Bounds from closed walks for the Hubbard model on the stacked honeycomb lattice at n = 1

Spin-½ electrons move on an infinite three-dimensional lattice with sites A and B in each cell. Each cell's bonds, with the far end's cell offset in brackets, are of two types:
  α: A–B, B–A(1,0,0), B–A(0,1,0), with t = 1
  β (between layers): A–A(0,0,1), B–B(0,0,1), with t = 0.5
Each site has five bonds.

  H = −Σ_bonds t T_ij + Σ_sites U d_i,

with T_ij = Σ_σ (c†_iσ c_jσ + h.c.), n_i = n_i↑ + n_i↓ and d_i = n_i↑ n_i↓. Here U = 2. There is n = 1 electron per site, and e is the ground-state energy per site. What do closed walks prove about e and ⟨d⟩?

Bounds are rounded outwards (lower ones down, upper ones up), and a tiny safety margin can shift even round values. Gaps come from the printed bounds.

The Langer–Mattis bound. The lattice is bipartite, so averaging over particle–hole conjugation makes every ⟨n_iσ⟩ = ½. Then b_iσ = (2n_i,−σ − 1)c_iσ has {b, b†} = 1 and ⟨{c, b†}⟩ = 0, so c and b obey Pauli's principle as two orbitals would. Since d = (c†b + b†c)/4 + n_σ/2, H is quadratic in them apart from U/4 per site, and a level ε of the hopping matrix gives the block [[ε, 0.25], [0.25, 0]] for each spin. Filling the negative levels gives
  e ≥ 0.5 − avg √(ε² + 0.25),
where avg is the mean over that matrix's spectrum. The Fermi sea in a staggered magnetic field ±Δ has ⟨d_i⟩ = ¼ − m_i², m_i being its staggered shift of ⟨n_i↑⟩. With |U|m² ≥ 2Δm − Δ²/|U|,
  e ≤ 0.5 + Δ²/2 − avg √(ε² + Δ²).

At wave vector k the levels solve ε² + (2 cos k₃)ε − 2.5 − 2 cos k₁ − 2 cos k₂ − 2 cos(k₁ − k₂) + 0.5 cos 2k₃ = 0. Let w count the walks of j steps to each site, weighted by the product of their t. Then Σw², averaged over the start, is M_2j = avg ε^2j.
  From A (and likewise B), by j:
    1: 1 on B(−1,0,0), B(0,−1,0), B; 0.5 on A(0,0,−1), A(0,0,1). Σw² = 3.5.
    2: 3.5 on A; 1 on B(−1,0,−1), A(−1,0,0), B(−1,0,1), A(−1,1,0), B(0,−1,−1), A(0,−1,0), B(0,−1,1), B(0,0,−1), B(0,0,1), A(0,1,0), A(1,−1,0), A(1,0,0); 0.25 on A(0,0,−2), A(0,0,2). Σw² = 24.375.
    3: 6.5 on 3 sites; 4.875 on A(0,0,−1), A(0,0,1); 2 on 3 sites; 1.5 on 12 sites; 1 on 6 sites; 0.75 on 6 sites; 0.125 on A(0,0,−3), A(0,0,3). Σw² = 222.6875.
    4: 24.375 on A; 11.5 on 6 sites; 11 on 6 sites; 4.75 on A(0,0,−2), A(0,0,2); 4 on 6 sites; 2 on 18 sites; 1.5 on 12 sites; 1 on 6 sites; 0.5 on 6 sites; 0.0625 on A(0,0,−4), A(0,0,4). Σw² ≈ 2361.3.
    5: 57.875 on 3 sites; 49.0625 on A(0,0,−1), A(0,0,1); 28 on 3 sites; 23.75 on 12 sites; 16 on 6 sites; 13.75 on 6 sites; 5 on 18 sites; 3.90625 on A(0,0,−3), A(0,0,3); 3 on 6 sites; 2.5 on 24 sites; 2 on 3 sites; 1.25 on 12 sites; 1 on 6 sites; 0.3125 on 6 sites; 0.03125 on A(0,0,−5), A(0,0,5). Σw² ≈ 27376.
Carried on to j = 6, this gives M_2 = 3.5, M_4 = 24.375, M_6 = 222.6875, M_8 ≈ 2361.3, M_10 ≈ 27376 and M_12 ≈ 336270. Numbers marked ≈ are rounded from exact fractions, which the later steps use.

In x = ε², the square root has negative even derivatives and positive odd ones. So Gauss's quadrature overestimates its mean, and Radau's, with an extra node at x = 0, underestimates it.
  One Gauss node, at M_2: e ≥ 0.5 − √(3.5 + 0.25) ≥ −1.4365.
  One Radau node, at M_4/M_2 = 195/28 with weight M_2²/M_4 = 98/195, and Δ = 0.6: 0.5 + 0.18 − (97/195) × 0.6 − (98/195)√(195/28 + 0.36) gives e ≤ −0.9785.
More nodes are zeros of the orthogonal polynomials P_(j+1) = εP_j − a_j P_(j−1), with a_j = 3.5, 97/28, 11857/2716, ≈3.9803, ≈3.7957, ≈4.2409. An equation with ≈ has rounded coefficients, and the nodes solve the exact one. Each sum is of weight × square root, and its bound is certified from unrounded values.
  Gauss, to M_6: 776x² − 8792x + 11857 = 0 at 1.56470 and 9.76519; 0.76400 × 1.34711 + 0.23600 × 3.16468 ≈ 1.77606, so e ≥ −1.2761.
  Radau, to M_8, Δ = 0.47: x² − 15.31x + 42.999 ≈ 0 at 3.70529 and 11.60489; 0.32067 × 0.47000 + 0.55490 × 1.98146 + 0.12443 × 3.43886 ≈ 1.67812, so e ≤ −1.0676.
  Gauss, to M_10: x³ − 19.106x² + 86.004x − 57.997 ≈ 0 at 0.81593, 5.60245 and 12.68750; 0.55332 × 1.03244 + 0.36962 × 2.41918 + 0.07706 × 3.59687 ≈ 1.74262, so e ≥ −1.2427.
  Radau, to M_12, Δ = 0.4: x³ − 23.347x² + 150.93x − 240.35 ≈ 0 at 2.37818, 7.50869 and 13.45993; 0.24329 × 0.40000 + 0.48302 × 1.59317 + 0.22390 × 2.76924 + 0.04979 × 3.69052 ≈ 1.67063, so e ≤ −1.0906.
Walks of 16 steps give −1.2316 ≤ e ≤ −1.0997, and of 24 steps give −1.2258 ≤ e ≤ −1.1063, and of 32 steps give −1.2247 ≤ e ≤ −1.1084, in <0.1 s. By Radau's rule the lower formula is at most −1.2239.

Anderson's bound instead spreads one cell of H − μN over equivalent terms of an operator h on the sites B000 A001 B001 B002 A011 A101, numbered from 1, and takes its lowest level over all particle numbers. Sites are named by position, so B100 is site B of cell (1,0,0). The best weights, at μ = 1, round to
  h = −3(T_23 + T_35 + T_36)/3 − (T_13 + T_34)/2 + 4 d_3 − 2 n_3.
With 0, 1, 2, … electrons the lowest levels are about 0.00, −3.12, −4.873, −4.873, −4.873, −4.873, −4.873, −4.873, −4.873, −4.873, −4.873, −3.12, 0.00. The proved minimum gives e ≥ [−4.8730 + 1 × 2]/2 = −1.4365.
Below, U varies, and the best bounds' gap is relative to |upper bound|.
U | Langer–Mattis | cluster | upper bound | gap
0.5 | −1.4946 | −1.7501 | −1.4676 | 1.8%
1 | −1.3932 | −1.6375 | −1.3455 | 3.5%
2 | −1.2247 | −1.4365 | −1.1084 | 10%
4 | −0.9758 | −1.1214 | −0.7420 | 32%
8 | −0.6742 | −0.7219 | −0.4164 | 62%
The cluster is better in no row. At large U the two formulas tend to −7/|U| and −3.5/|U|.

Thus, at U = 2, −1.2247 ≤ e ≤ −1.1084. The lower bound comes from walks of 32 steps, by a separate certificate that is not shown. Since e is concave in U with slope ⟨d⟩, the chord to U = 8 gives ⟨d⟩ ≥ (−0.6742 + 1.1084)/6 ≥ 0.072, and that to U = 0 gives ⟨d⟩ ≤ (−1.1084 + 1.6113)/2 ≤ 0.252, no better than the obvious ¼. The bound −1.6113 at U = 0 is from the same Gauss rule. Uncertified, the lower formula's slope is 0.150.